Charge transfer with four strictly correlated electrons on 9 sites of a triangular lattice

A finite lattice model has four electrons, at most one per site. Along two unit vectors at 60°, the sites are A (1,0), B (0,1), C (6,0), D (7,0), E (5,1), F (6,1), G (4,2), H (6,2), J (5,3):

   A         C D
  B         E F
           G   H
              J

The Coulomb pair energy 100/r is rounded to w = 100, 58, 50, 38, 23, 22, 20, 18, 17, 16, 16, 15 at squared distances r² = 1, 3, 4, 7, 19, 21, 25, 31, 36, 37, 39, 43. For 0 ≤ x ≤ 0.9 the mean occupations are ρ = A 0.1, B x, C 0.6, D 0.4, E 0.9 − x, F 0.5, G 0.7, H 0.4, J 0.4. A plan is a mixture of configurations (lists of occupied sites) with these means, and V(x) is the least mean repulsion of any plan.

The pair energies are
    B  C   D   E   F   G   H   J
A 100 20  17  22  18  23  16  16
B     18  15  20  17  22  15  16
C        100 100 100  50  50  38
D             58 100  38  58  38
E                100 100  58  50
F                     58 100  58
G                         50  58
H                            100

Lower bounds. For a potential u on the sites, let c be the least of repulsion minus summed u over the 126 configurations. Averaging over a plan gives V(x) ≥ c + Σ u_i ρ_i(x), a line of slope u_B − u_E. Each u below is optimal at the stated x, and a configuration that attains c is in brackets.
1. At x = 0, u = (4, 0, 186, 140, 235, 205, 147, 113, 93) has c = 269 − 542 = −273 (ACFG) and Σuρ = 667.3 − 235x, so V ≥ 394.3 − 235x.
2. At x = 0.9, u = (3, 0, 129, 122, 120, 163, 110, 111, 100) has c = 250 − 395 = −145 (ACFJ) and Σuρ = 477.4 − 120x, so V ≥ 332.4 − 120x.
3. Lines 1 and 2 cross at x ≈ 0.54, where u = (4, 0, 136, 121, 172, 184, 138, 124, 97) has c = 269 − 462 = −193 (ACFG) and Σuρ = 562.2 − 172x, so V ≥ 369.2 − 172x.
4. Lines 1 and 3 cross at x ≈ 0.40, where u = (4, 0, 181, 144, 217, 207, 138, 124, 97) has c = 269 − 530 = −261 (ACFG) and Σuρ = 650.4 − 217x, so V ≥ 389.4 − 217x.
5. Lines 2 and 3 cross at x ≈ 0.71, where u = (3, 0, 134, 122, 146, 184, 115, 127, 100) has c = 250 − 421 = −171 (ACFJ) and Σuρ = 524.2 − 146x, so V ≥ 353.2 − 146x.
6. Lines 1 and 4 cross at x ≈ 0.27, where u = (4, 0, 186, 142, 229, 205, 145, 117, 97) has c = 269 − 540 = −271 (ACFG) and Σuρ = 664.5 − 229x, so V ≥ 393.5 − 229x.
7. Lines 3 and 4 cross at x ≈ 0.45, where u = (4, 0, 158, 121, 194, 184, 138, 124, 97) has c = 269 − 484 = −215 (ACFG) and Σuρ = 595.2 − 194x, so V ≥ 380.2 − 194x.
8. Lines 3 and 5 cross at x ≈ 0.62, where u = (4, 0, 136, 121, 150, 184, 116, 124, 97) has c = 269 − 440 = −171 (ACFG) and Σuρ = 527 − 150x, so V ≥ 356 − 150x.
9. Lines 1 and 6 cross at x ≈ 0.13, where u = (4, 0, 186, 140, 231, 205, 147, 117, 97) has c = 269 − 542 = −273 (ACFG) and Σuρ = 666.9 − 231x, so V ≥ 393.9 − 231x.
10. Lines 4 and 6 cross at x ≈ 0.34, where u = (4, 0, 186, 144, 227, 207, 143, 119, 97) has c = 269 − 540 = −271 (ACFG) and Σuρ = 663.9 − 227x, so V ≥ 392.9 − 227x.

Upper bounds. At both ends, and wherever the highest line changes, a plan attains it:
x = 0: 0.3 CEFJ + 0.2 CEGH + 0.2 DEGH + 0.1 ACFG + 0.1 DEFG + 0.1 DEGJ costs 0.3·446 + 0.2·408 + 0.2·362 + 0.1·269 + 0.1·454 + 0.1·342 = 394.3.
Lines 1 and 9, x = 0.4/4 = 0.1: 0.3 CEFJ + 0.3 DEGH + 0.1 ACFG + 0.1 BCFG + 0.1 CEGH + 0.1 DEGJ costs 0.3·446 + 0.3·362 + 0.1·269 + 0.1·265 + 0.1·408 + 0.1·342 = 370.8.
Lines 9 and 6, x = 0.4/2 = 0.2: 0.3 DEGH + 0.2 CEFJ + 0.1 ACFG + 0.1 BCEH + 0.1 BCFG + 0.1 CFGJ + 0.1 DEGJ costs 0.3·362 + 0.2·446 + 0.1·269 + 0.1·261 + 0.1·265 + 0.1·362 + 0.1·342 = 347.7.
Lines 6 and 10, x = 0.6/2 = 0.3: 0.3 DEGH + 0.2 BCFG + 0.2 CFGJ + 0.1 ADEJ + 0.1 BCEH + 0.1 CEFJ costs 0.3·362 + 0.2·265 + 0.2·362 + 0.1·201 + 0.1·261 + 0.1·446 = 324.8.
Lines 10 and 4, x = 3.5/10 = 0.35: 0.25 CFGJ + 0.25 DEGH + 0.2 BCFG + 0.15 BCEH + 0.1 ADEJ + 0.05 DEFJ costs 0.25·362 + 0.25·362 + 0.2·265 + 0.15·261 + 0.1·201 + 0.05·404 = 313.45.
Lines 4 and 7, x = 9.2/23 = 0.4: 0.3 CFGJ + 0.2 BCFG + 0.2 DEGH + 0.1 ADEJ + 0.1 BCEH + 0.1 BDEH costs 0.3·362 + 0.2·265 + 0.2·362 + 0.1·201 + 0.1·261 + 0.1·224 = 302.6.
Lines 7 and 3, x = 11/22 = 0.5: 0.3 CFGJ + 0.2 BCFG + 0.2 BDEH + 0.1 ADEJ + 0.1 BCGH + 0.1 DEGH costs 0.3·362 + 0.2·265 + 0.2·224 + 0.1·201 + 0.1·205 + 0.1·362 = 283.2.
Lines 3 and 8, x = 13.2/22 = 0.6: 0.3 CFGJ + 0.2 BCGH + 0.2 BDEH + 0.1 ADEJ + 0.1 BCFG + 0.1 BDFG costs 0.3·362 + 0.2·205 + 0.2·224 + 0.1·201 + 0.1·265 + 0.1·250 = 266.
Lines 8 and 5, x = 2.8/4 = 0.7: 0.3 BCGH + 0.2 BDFG + 0.2 CFGJ + 0.1 ACFJ + 0.1 BDEH + 0.1 BDEJ costs 0.3·205 + 0.2·250 + 0.2·362 + 0.1·250 + 0.1·224 + 0.1·197 = 251.
Lines 5 and 2, x = 20.8/26 = 0.8: 0.4 BCGH + 0.2 BDFG + 0.1 ACFJ + 0.1 BCFJ + 0.1 BDEJ + 0.1 DFGJ costs 0.4·205 + 0.2·250 + 0.1·250 + 0.1·247 + 0.1·197 + 0.1·350 = 236.4.
x = 0.9: 0.3 BCGH + 0.2 BCFJ + 0.2 BDFG + 0.1 ACFJ + 0.1 BDGH + 0.1 BDGJ costs 0.3·205 + 0.2·247 + 0.2·250 + 0.1·250 + 0.1·198 + 0.1·187 = 224.4.
Mixing neighbouring plans attains it in between, so V is exact throughout. Its greatest sag below its end-to-end chord is 16.71, and relative to that the largest gap was 53% with 2 lines, 14% with 3 or 4, 6.7% with 5 or 6, 2.0% with 7, 0.80% with 8 and 0.50% with 9.

At a kink two potentials are optimal, so their difference stops a combination of counts n from fluctuating:
x | slope | in every optimal plan
0.1 | −235 → −231 | n(HJ) − n(E) = 0
0.2 | −231 → −229 | n(D) − n(EG) = −1
0.3 | −229 → −227 | n(DFH) − n(EG) = 0
0.35 | −227 → −217 | n(H) − n(CG) − 2n(E) = −2
0.4 | −217 → −194 | n(CDEF) = 2
0.5 | −194 → −172 | n(CE) = 1
0.6 | −172 → −150 | n(EG) = 1
0.7 | −150 → −146 | 4n(HJ) + 2n(D) + n(BF) − n(C) − 3n(E) = 4, and also n(AEG) = 1
0.8 | −146 → −120 | 26n(E) + 21n(F) + 16n(H) + 5n(CG) = 26, and also n(EFH) = 1
For any bias b between −146 and −120, V(x) − bx is least at x = 0.8.